Counting the bound states of the well e^(−r) (1 + e^(−r))²

In the continuum in three dimensions, H = −∇² + V(r) (ħ = 1, mass ½), with V(r) = −100e^(−r) (1 + e^(−r))². For E = 0, −30 and −80, limit the number N(ℓ) of levels below E with angular momentum ℓ, and the total Σ(2ℓ + 1)N(ℓ).

Limits and their constants are rounded outwards to the digits shown (lower ones down, upper ones up), before being turned into whole counts. The tables' limits and the percentages come from the printed numbers.

In t = ln r, N(ℓ) counts the levels of −d²/dt² − q below −λ², where λ = ℓ + ½ and q = r²(E − V). At E = 0, q = 100r²(1 + 2e^(−r) + e^(−2r))e^(−r), which peaks at r ≈ 1.4. As q ≤ 75.17 ≤ 9.5², only ℓ ≤ 8 can count (Hardy). Each nodal interval needs its own share of ∫q₊^p dt, where q₊ = max(q, 0) (Bargmann for p = 1, otherwise Glaser–Martin–Grosse–Thirring):
∫q₊ dt = 1450/9 ≈ 161.11, times 1/2, gives N ≤ 80.56/λ
∫q₊² dt = 923347/108 ≈ 8549.5, times 3/16, gives N ≤ 1604/λ³
∫q₊⁴ dt ≈ 3.4230×10⁷, times 945/8192, gives N ≤ 3949000/λ⁷
∫√q₊ dt ≈ 26.667, times 2/π, gives N ≤ 16.98, as V is monotonic (Calogero–Cohn)
Solvable wells in t, with y ∝ r^b, give both limits. Pöschl and Teller's c + Ay/(1 + y)² has ⌈(√(A + b²/4) − 2√(λ² − c))/b − ½⌉ levels. A negative count means none. Interval arithmetic proves:
(a) Aimed at ℓ = 6, y = r/1.4 allows q ≥ −115.92 + 760y/(1 + y)², so N ≥ ⌈27.072 − 2√(λ² + 115.92)⌉.
(b) Aimed at ℓ = 0, y = (r/1.2)^(3/2) allows q ≥ −15.97 + 328y/(1 + y)², so N ≥ ⌈11.584 − 4√(λ² + 15.97)/3⌉.
(c) Aimed at ℓ = 6, y = (r/1.4)² allows q ≤ 13.84 + 256y/(1 + y)², so N ≤ ⌈7.516 − √(λ² − 13.84)⌉ for λ² > 13.84.
(d) Aimed at ℓ = 0, y = (r/1.1)² allows q ≤ 0.03 + 480y/(1 + y)², so N ≤ ⌈10.466 − √(λ² − 0.03)⌉.
The table has the three integral limits that depend on λ, which are to be rounded down, and the lettered ones, which are to be rounded up. Then come the range that all the limits prove, Calogero and Cohn's included, and the true N from a validated node count.
ℓ | p=1 | p=2 | p=4 | (a) | (b) | (c) | (d) | proved | N
0 | 161.2 | 12900 | 506000000 | 5.51 | 6.21 | none | 9.997 | 7–10 | 8
1 | 53.8 | 476 | 232000 | 5.33 | 5.89 | none | 8.98 | 6–9 | 7
2 | 32.3 | 103 | 6480 | 4.96 | 5.29 | none | 7.98 | 6–8 | 7
3 | 23.1 | 37.5 | 614 | 4.42 | 4.50 | none | 6.98 | 5–7 | 6
4 | 17.91 | 17.7 | 106 | 3.73 | 3.55 | 4.99 | 5.97 | 4–5 | 5
5 | 14.7 | 9.65 | 25.94 | 2.89 | 2.51 | 3.47 | 4.97 | 3–4 | 4
6 | 12.4 | 5.85 | 8.06 | 1.91 | 1.41 | 2.19 | 3.97 | 2–3 | 3
7 | 10.8 | 3.81 | 2.96 | 0.82 | 0.25 | 1.01 | 2.97 | 1–2 | 1
8 | 9.48 | 2.62 | 1.24 | −0.37 | −0.94 | −0.12 | 1.97 | 0 | 0
The total, 249, is bracketed by 7 + 18 + 30 + 35 + 36 + 33 + 26 + 15 = 200 and 10 + 27 + 40 + 49 + 45 + 44 + 39 + 30 = 284. For ℓ ≤ 8, Bargmann alone allows 1407, and all the integrals 611. Numerically, as λ rises from ½, N drops at λ ≈ 1.45, 2.61, 3.68, 4.68, 5.63, 6.54, 7.42 and 8.26. These have Σλ ≈ 40.27 and Σλ³ ≈ 1603, which are 50% and 99.9% of their Lieb–Thirring limits, 80.56 and 1604.

At E = −30, q = 10r²(−3 + 10e^(−r) + 20e^(−2r) + 10e^(−3r)), which peaks at r ≈ 0.83 and vanishes at 1.58. As q ≤ 41.29 ≤ 6.5², only ℓ ≤ 5 can count. The integrals are about 61.142, 1769.0, 2130600 and 13.901, so N ≤ 30.58/λ, 331.7/λ³, 245800/λ⁷ and 8.85.
Morse's c + A(2y − y²) has ⌈(√A − √(λ² − c))/|b| − ½⌉ levels.
(a) Aimed at ℓ = 4, y = r/0.83 allows q ≥ −18.09 + 59(2y − y²), so N ≥ ⌈7.181 − √(λ² + 18.09)⌉.
(b) Aimed at ℓ = 0, y = (r/0.88)^(5/4) allows q ≥ −2.67 + 42(2y − y²), so N ≥ ⌈4.684 − 4√(λ² + 2.67)/5⌉.
(c) Aimed at ℓ = 4, y = (r/0.75)³ allows q ≤ 9.83 + 140y/(1 + y)², so N ≤ ⌈3.476 − 2√(λ² − 9.83)/3⌉ for λ² > 9.83.
(d) Aimed at ℓ = 0, y = (r/0.74)² allows q ≤ 0.06 + 172y/(1 + y)², so N ≤ ⌈6.077 − √(λ² − 0.06)⌉.
ℓ | p=1 | p=2 | p=4 | (a) | (b) | (c) | (d) | proved | N
0 | 61.2 | 2660 | 31500000 | 2.89 | 3.31 | none | 5.65 | 4–6 | 4
1 | 20.4 | 98.3 | 14400 | 2.67 | 2.90 | none | 4.60 | 3–5 | 4
2 | 12.3 | 21.3 | 403 | 2.24 | 2.29 | none | 3.59 | 3–4 | 3
3 | 8.74 | 7.74 | 38.3 | 1.67 | 1.59 | 2.44 | 2.59 | 2–3 | 2
4 | 6.80 | 3.65 | 6.58 | 0.98 | 0.85 | 1.33 | 1.59 | 1–2 | 2
5 | 5.56 | 1.994 | 1.62 | 0.22 | 0.09 | 0.47 | 0.59 | 1 | 1
The total, 74, is bracketed by 4 + 9 + 15 + 14 + 9 + 11 = 62 and 6 + 15 + 20 + 21 + 18 + 11 = 91.

At E = −80, q = 20r²(−4 + 5e^(−r) + 10e^(−2r) + 5e^(−3r)), which peaks at r ≈ 0.53 and vanishes at 0.903. As q ≤ 19.26 ≤ 4.5², only ℓ ≤ 3 can count. The integrals are about 25.559, 339.87, 88220 and 8.6847, so N ≤ 12.78/λ, 63.73/λ³, 10180/λ⁷ and 5.53.
(a) Aimed at ℓ = 2, y = (r/0.53)^(5/4) allows q ≥ −4.07 + 23(2y − y²), so N ≥ ⌈3.336 − 4√(λ² + 4.07)/5⌉.
(b) Aimed at ℓ = 0, y = (r/0.56)^(3/2) allows q ≥ −0.26 + 18(2y − y²), so N ≥ ⌈2.328 − 2√(λ² + 0.26)/3⌉.
(c) Aimed at ℓ = 2, y = (r/0.46)³ allows q ≤ 2.62 + 76y/(1 + y)², so N ≤ ⌈2.449 − 2√(λ² − 2.62)/3⌉ for λ² > 2.62.
(d) Aimed at ℓ = 0, y = (r/0.4)^(5/2) allows q ≤ 0.16 + 100y/(1 + y)², so N ≤ ⌈3.532 − 4√(λ² − 0.16)/5⌉.
ℓ | p=1 | p=2 | p=4 | (a) | (b) | (c) | (d) | proved | N
0 | 25.6 | 510 | 1310000 | 1.67 | 1.85 | none | 3.30 | 2–4 | 3
1 | 8.52 | 18.9 | 596 | 1.32 | 1.27 | none | 2.38 | 2–3 | 2
2 | 5.12 | 4.08 | 16.7 | 0.76 | 0.62 | 1.18 | 1.56 | 1–2 | 1
3 | 3.66 | 1.49 | 1.59 | 0.10 | −0.03 | 0.39 | 0.76 | 1 | 1
The total, 21, is bracketed by 2 + 6 + 5 + 7 = 20 and 4 + 9 + 10 + 7 = 30.